Freezing one spin at a time: a lower bound for a C₁₄H₁₄ dianion with one hexagon in the Hubbard model

The neutral parent is C₁₄H₁₄, with the SMILES [CH2]C(=C)C=C1C(=C)C=C([CH2])C(=C)C1=C. Its 14 carbons, numbered in that order, have one π orbital each, and the 14 bonds are 1–2–3, 4–5–6–7, 8–9–10, 11–12, 13–14, 2–4, 5–13, 6–8, 9–11 and 11–13. The Hamiltonian is H = −t Σ hᵢⱼ + U Σ nᵢ↑nᵢ↓, where hᵢⱼ = Σσ (c†ᵢσ cⱼσ + h.c.) hops along a bond. Here t = 1 and U = 1, so energies are in units of t.

We bound E₀, the lowest energy of this finite lattice model with 16 π electrons, from below using only 14×14 matrices.

Bounds are rounded outwards (lower ones down, upper ones up), unless marked “about”. Gaps and percentages come from the printed numbers.

The Hückel levels are ±2.392, ±1.852, ±1.521, ±1.414, ±0.585, ±0.439 and 0 (twice), so 16 free electrons close a shell below a gap of 0.439. Minimizing the one-body part and the interaction separately gives about −14.41. From above, the best determinant found gives −11.718 and a matrix-product state of bond dimension 200 gives E₀ ≤ −11.987, a correlation energy of 0.269.

Every multiplet has a state with eight electrons of each spin. Write H = H↑ + H↓, where H↑ has the up spins' one-body terms and half of the interaction. The down electrons don't move in H↑ (a Falicov–Kimball model), so its minimum is found by freezing them on eight atoms, raising those by 0.5, and filling the lowest eight levels. H↓ has the same minimum. There are 3,003 patterns, in 2,211 symmetry classes, and all were bounded in interval arithmetic in 0.2 s. These are the lowest eight and the highest two. A bond is cut if just one of its ends holds a frozen electron.

frozen on | equivalent patterns | bonds cut | moving electrons there | energy ≥
{2, 4, 5, 6, 9, 11, 12, 13} | 1 | 7 | 3.54 | −6.3204
{2, 5, 6, 9, 11, 12, 13, 14} | 1 | 8 | 3.58 | −6.3102
{2, 4, 5, 6, 9, 12, 13, 14} | 1 | 9 | 3.59 | −6.3088
{2, 4, 5, 6, 9, 11, 13, 14} | 1 | 7 | 3.60 | −6.3052
{2, 4, 5, 6, 9, 11, 12, 14} | 1 | 9 | 3.60 | −6.3045
{2, 4, 6, 9, 11, 12, 13, 14} | 1 | 9 | 3.63 | −6.2980
{2, 5, 6, 7, 9, 11, 13, 14} | 1 | 8 | 3.60 | −6.2684
{4, 5, 6, 9, 11, 12, 13, 14} | 1 | 5 | 3.74 | −6.2681
{1, 3, 5, 6, 7, 8, 9, 10} | 1 | 5 | 4.79 | −5.7558
{1, 2, 3, 6, 7, 8, 9, 10} | 1 | 3 | 4.89 | −5.7301

With {2, 4, 5, 6, 9, 11, 12, 13} frozen, the filled levels are −1.994, −1.500, −1.200, −1.123, −0.293, −0.211 and 0 (twice), and the next is 0.711. Before rounding, the filled levels add up to the table's first energy, so E₀ ≥ 2×(−6.3204) = −12.6408. That closes 73% of the distance from −14.41 to the upper bound and leaves 243% of the correlation energy.

Nothing yet makes the frozen and the moving electrons share one density, as the two spins do at Sᶻ = 0 in any multiplet. Adding Σ wᵢ(nᵢ↑ − nᵢ↓) to H↑ and subtracting it from H↓ leaves H unchanged, and keeps the halves mirror images. A moving electron now pays wᵢ and a frozen one −wᵢ. The table gives mean densities per spin and atom for the pattern above, each rounded on its own, and tuned values of w, with w₁ = 0.

equivalent atoms | frozen | moving | trial state | w
1, 3 | 0 | 0.79 | 0.72 | 0
2 | 1 | 0.43 | 0.54 | −0.12
4 | 1 | 0.44 | 0.51 | −0.1
5 | 1 | 0.49 | 0.51 | −0.11
6 | 1 | 0.42 | 0.53 | −0.12
7 | 0 | 0.75 | 0.64 | −0.04
8 | 0 | 0.72 | 0.65 | −0.05
9 | 1 | 0.42 | 0.53 | −0.12
10 | 0 | 0.75 | 0.64 | −0.04
11 | 1 | 0.51 | 0.50 | −0.12
12 | 1 | 0.40 | 0.51 | −0.1
13 | 1 | 0.42 | 0.50 | −0.12
14 | 0 | 0.66 | 0.51 | −0.09

lowest patterns now | bonds cut | filled levels' sum ≥ | Σw over the pattern | energy ≥
{1, 4, 5, 6, 8, 10, 11, 14} | 10 | −6.6821 | −0.63 | −6.0521
{1, 2, 5, 6, 8, 10, 11, 14} | 11 | −6.7021 | −0.65 | −6.0521
{1, 2, 5, 7, 8, 9, 11, 14} | 11 | −6.6991 | −0.65 | −6.0491
{1, 2, 4, 6, 8, 10, 11, 14} | 10 | −6.6888 | −0.64 | −6.0488
{1, 2, 4, 5, 8, 10, 11, 14} | 10 | −6.6784 | −0.63 | −6.0484
{1, 2, 4, 5, 6, 10, 11, 14} | 9 | −6.7476 | −0.7 | −6.0476

So E₀ ≥ 2×(−6.0521) = −12.1042, and the gap shrinks by 82%, to 44% of the correlation energy. For other U and electron numbers N the same steps give:

U | N | a lowest pattern at w = 0 | bonds cut | E₀ ≥ | with tuned w | E₀ ≤ (determinant)
−4 | 16 | {1, 3, 5, 7, 8, 10, 11, 14} | 13 | −40.726 | −40.530 | −38.085
0.5 | 16 | {2, 4, 5, 6, 9, 11, 12, 13} | 7 | −14.467 | −14.160 | −14.058
2 | 16 | {2, 4, 5, 6, 9, 11, 12, 13} | 7 | −9.298 | −8.498 | −7.305
4 | 16 | {2, 4, 5, 6, 9, 11, 12, 13} | 7 | −3.517 | −2.490 | −0.092
8 | 16 | {2, 4, 5, 6, 9, 11, 12, 13} | 7 | 6.216 | 7.352 | 10.503
16 | 16 | {2, 4, 5, 6, 9, 11, 12, 13} | 7 | 23.437 | 24.292 | 27.504
1 | 14 | {1, 3, 4, 6, 9, 12, 13} | 14 | −13.787 | −13.787 | −13.160
1 | 18 | {2, 5, 6, 8, 9, 10, 11, 12, 13} | 6 | −10.568 | −9.947 | −9.610